Choosing moments to bound the energy of a C₁₂H₁₀ non-Kekulé diradical with one square and one pentagon in the Pariser–Parr–Pople model

The molecule is C₁₂H₁₀, with the SMILES [CH2]C(=C)C1=CC(=C2C=CC=C2)[CH]1. Its 12 carbons, numbered in that order, have one π orbital each, and the 13 bonds are 1–2–3, 4–5–…–11, 2–4, 4–12, 6–12 and 7–11. The Hamiltonian is H = −t Σ hᵢⱼ + U Σ nᵢ↑nᵢ↓ + Σ Vᵢⱼ(nᵢ − 1)(nⱼ − 1), where hᵢⱼ = Σσ (c†ᵢσ cⱼσ + h.c.) hops along a bond. Here t = 2.4 eV and U = 11.26 eV. The geometry is idealized as flat, with bonds of 1.4 Å, regular rings, radial bonds from the rings and 120° angles in the chains; 1–2–4–5 and 5–6–7–11 are trans. The last sum has each pair of atoms once. At r Å apart, Vᵢⱼ is Ohno's form U/√(1 + (Ur/14.4)²) rounded to 0.01 eV, which at the shortest distances gives 7.59 eV at 1.40 Å, 6.11 eV at 1.98 Å and 5.54 eV at 2.265 Å.

E₀ is the lowest energy of this finite lattice model with 12 π electrons. Which of 11 families of constraints raise a lower bound on it most?

Bounds are rounded outwards (lower ones down, upper ones up), and in the table of candidates, shares between 1.5% and 2% are rounded down. Unless stated otherwise, gaps and percentages come from the printed numbers.

The Hückel levels are −5.763, −4.800, −3.495, −1.791, −1.483, 0 (twice), 0.334, 3.093, 3.883, 4.332 and 5.690 eV, so 12 free electrons leave an open shell, with two in the two orbitals at 0 eV, at a total of −34.66 eV. With the interaction, the best determinant found, which breaks spin symmetry with |n↑ − n↓| up to 0.71, gives E₀ ≤ −23.248 eV, and a Lanczos vector of spin 0 over 853,776 determinants gives E₀ ≤ −24.605 eV. Their difference, 1.357 eV, serves as the correlation energy.

A ground state makes the matrix ⟨A†B⟩ positive semidefinite for A, B in any list of operators, and has ⟨A†(Σnᵢ − 12)⟩ = 0, so the least ⟨H⟩ under these conditions is a lower bound. The first list has 1, cᵢσ, nᵢ, nᵢ↑nᵢ↓, cᵢ↑cᵢ↓, the spins Sᵢ and their adjoints. Averaging over spin rotations and the symmetry (1↔3, 5↔12, 8↔11, 9↔10) leaves 278 unknown moments, and the bound is −34.099 eV. No state has the optimal moments found. They make atom 2 empty, single and double with probabilities p₀ = 0.000, p₁ = 1.000 and p₂ = 0.000, for which Cauchy–Schwarz limits √(⟨h₁₂⟩² + ⟨h₂₃⟩² + ⟨h₂₄⟩²) to √(8p₁)(√p₀ + √p₂) = 0.00, yet they have √(1.287² + 1.287² + 0.790²) = 1.98.

At atom 2 the equations of motion are
  [c₂↑, H] = −2.4c₁↑ − 2.4c₃↑ − 2.4c₄↑ + 11.26n₂↓c₂↑ + φc₂↑,
  [n₂↓c₂↑, H] = 11.26n₂↓c₂↑ + φn₂↓c₂↑ − 2.4(n₂↓c₁↑ − S⁻₂c₁↓ + c†₁↓c₂↑c₂↓) − 2.4(n₂↓c₃↑ − S⁻₂c₃↓ + c†₃↓c₂↑c₂↓) − 2.4(n₂↓c₄↑ − S⁻₂c₄↓ + c†₄↓c₂↑c₂↓),
where φ = 7.59(n₁ − 1) + 7.59(n₃ − 1) + 7.59(n₄ − 1) + 4.99(n₅ − 1) + … is the potential of the other atoms.
They suggest some of these 11 candidates, each taken together with adjoints, spin-rotated images and i ↔ j:
- Hubbard operators: nᵢ↓cᵢ↑ on the 12 atoms
- bond hops: c†ᵢσ cⱼσ′ on the 13 bonds
- bond pairs: cᵢσ cⱼσ′ on the 13 bonds
- spin-dressed electrons: Sᶻᵢcⱼ↑ + S⁻ᵢcⱼ↓ on the 13 bonds
- pair-dressed holes: c†ⱼ↓cᵢ↑cᵢ↓ on the 13 bonds
- electron triples: cᵢ↑cᵢ↓cⱼ↑ on the 13 bonds
- spin twists: Sᵢ×Sⱼ on the 13 bonds
- distant pair dressings: c†ₖ↓cᵢ↑cᵢ↓ on the 16 pairs i, k two bonds apart
- distant pairs: cᵢσ cₖσ′ on the 16 pairs i, k two bonds apart
- two-site density matrices: ρ ⪰ 0 on the 13 bonds
- three-site density matrices: ρ ⪰ 0 on the 18 connected triples

Each round tries every candidate left. The table gives the share of the remaining gap that it closes, and the best is kept. A row ends when its family is kept. We stop after six rounds. Figures for sets whose bounds aren't printed use unrounded values.

candidate | round 1 | round 2 | round 3 | round 4 | round 5 | round 6
Hubbard operators | 46% | 20% | 13% | 8% | 10%
bond hops | 62%
bond pairs | 25% | 8% | 26% | 3% | 0.4% | 0.2%
spin-dressed electrons | 0% | 32%
pair-dressed holes | 23% | 9% | 19% | 10%
electron triples | 0% | 6% | 9% | 1.9% | 0.3% | 0.2%
spin twists | 0% | 0.1% | 0.2% | 0.2% | 0.1% | <0.1%
distant pair dressings | 1.5% | 0% | 0.1% | 4% | 6% | 9%
distant pairs | 1.7% | 4% | 2% | 2% | 1% | 1.9%
two-site density matrices | 20% | 0.5% | 9% | 0% | 0% | 0%
three-site density matrices | 45% | 22% | 38%

round | added | moments | largest block | seconds for the kept set | E₀ ≥ | gap/correlation energy
1 | bond hops | 656 | 31 | 0.9 | −28.256 | 269%
2 | spin-dressed electrons | 925 | 31 | 1.6 | −27.072 | 182%
3 | three-site density matrices | 1469 | 31 | 3.8 | −26.146 | 114%
4 | pair-dressed holes | 1931 | 38 | 5.9 | −25.994 | 102%
5 | Hubbard operators | 2187 | 46 | 9.2 | −25.857 | 92%
6 | distant pair dressings | 3291 | 63 | 23 | −25.749 | 84%

The spin-dressed electrons work together with the bond hops: they raise the bound by under 0.001 eV in round 1, but by 1.184 eV in round 2. Once the bond hops are in, the gain from Hubbard operators falls from 4.351 eV to 0.742 eV. Leaving one family out of the final set multiplies its gap by 2.2 (bond hops), 1.59 (spin-dressed electrons), 1.39 (three-site density matrices), 1.13 (pair-dressed holes), 1.15 (Hubbard operators) and 1.09 (distant pair dressings).

Here are some uncertified moments of the optima found, beside the symmetry-averaged trial state's. Some spin correlations are left out.

moment | round 1 | round 2 | round 6 | trial state
⟨n₁⟩ | 0.993 | 0.992 | 0.986 | 0.990
⟨n₂⟩ | 1.005 | 1.003 | 1.005 | 1.006
⟨n₄⟩ | 0.990 | 0.980 | 0.965 | 0.970
⟨n₅⟩ | 0.988 | 0.983 | 1.002 | 0.999
⟨n₆⟩ | 0.976 | 0.970 | 0.935 | 0.937
⟨n₇⟩ | 1.006 | 0.992 | 0.991 | 0.958
⟨n₈⟩ | 1.016 | 1.043 | 1.059 | 1.076
⟨n₁↑n₁↓⟩ | 0.089 | 0.099 | 0.097 | 0.102
⟨n₂↑n₂↓⟩ | 0.174 | 0.212 | 0.204 | 0.204
⟨n₄↑n₄↓⟩ | 0.111 | 0.152 | 0.178 | 0.170
⟨n₅↑n₅↓⟩ | 0.072 | 0.110 | 0.150 | 0.127
⟨n₆↑n₆↓⟩ | 0.111 | 0.158 | 0.173 | 0.159
⟨n₇↑n₇↓⟩ | 0.156 | 0.188 | 0.203 | 0.173
⟨n₈↑n₈↓⟩ | 0.147 | 0.190 | 0.215 | 0.227
⟨h₁₂⟩ | 1.224 | 1.213 | 1.184 | 1.221
⟨h₂₄⟩ | 0.864 | 0.839 | 0.820 | 0.718
⟨h₄₅⟩ | 1.010 | 1.003 | 0.996 | 1.046
⟨h₅₆⟩ | 0.946 | 0.917 | 0.858 | 0.743
⟨h₆₇⟩ | 1.038 | 1.107 | 1.166 | 1.315
⟨h₇₈⟩ | 1.037 | 0.983 | 0.929 | 0.765
⟨h₈₉⟩ | 1.333 | 1.381 | 1.421 | 1.580
⟨S₁·S₂⟩ | – | −0.228 | −0.242 | −0.254
⟨S₂·S₄⟩ | – | −0.093 | −0.117 | −0.089
⟨S₄·S₅⟩ | – | −0.151 | −0.172 | −0.214
⟨S₅·S₆⟩ | – | −0.122 | −0.125 | −0.116
⟨S₆·S₇⟩ | – | −0.189 | −0.215 | −0.268
⟨S₇·S₈⟩ | – | −0.137 | −0.127 | −0.076

With the multipliers checked in interval arithmetic, the families kept give −25.749 ≤ E₀ ≤ −24.605 eV. For the plain Hubbard model on the same graph, in units of t, here is the bracket with the first list and Hubbard operators, and the share of it that one more family closes.

model | Hubbard, U = 1t | Hubbard, U = 2t | Hubbard, U = 4t
E₀ ≤ | −11.863 | −9.719 | −6.723
E₀ ≥ | −12.249 | −10.579 | −8.195
bond hops | 1% | 2% | 3%
bond pairs | 0% | 0% | 0%
spin-dressed electrons | 63% | 62% | 58%
pair-dressed holes | 6% | 5% | 6%
electron triples | 0% | 0% | 0%
spin twists | 0% | 0% | 0%
distant pair dressings | 19% | 9% | 3%
distant pairs | 0% | 0% | 0%
two-site density matrices | 0% | 0% | 0%
three-site density matrices | 45% | 37% | 33%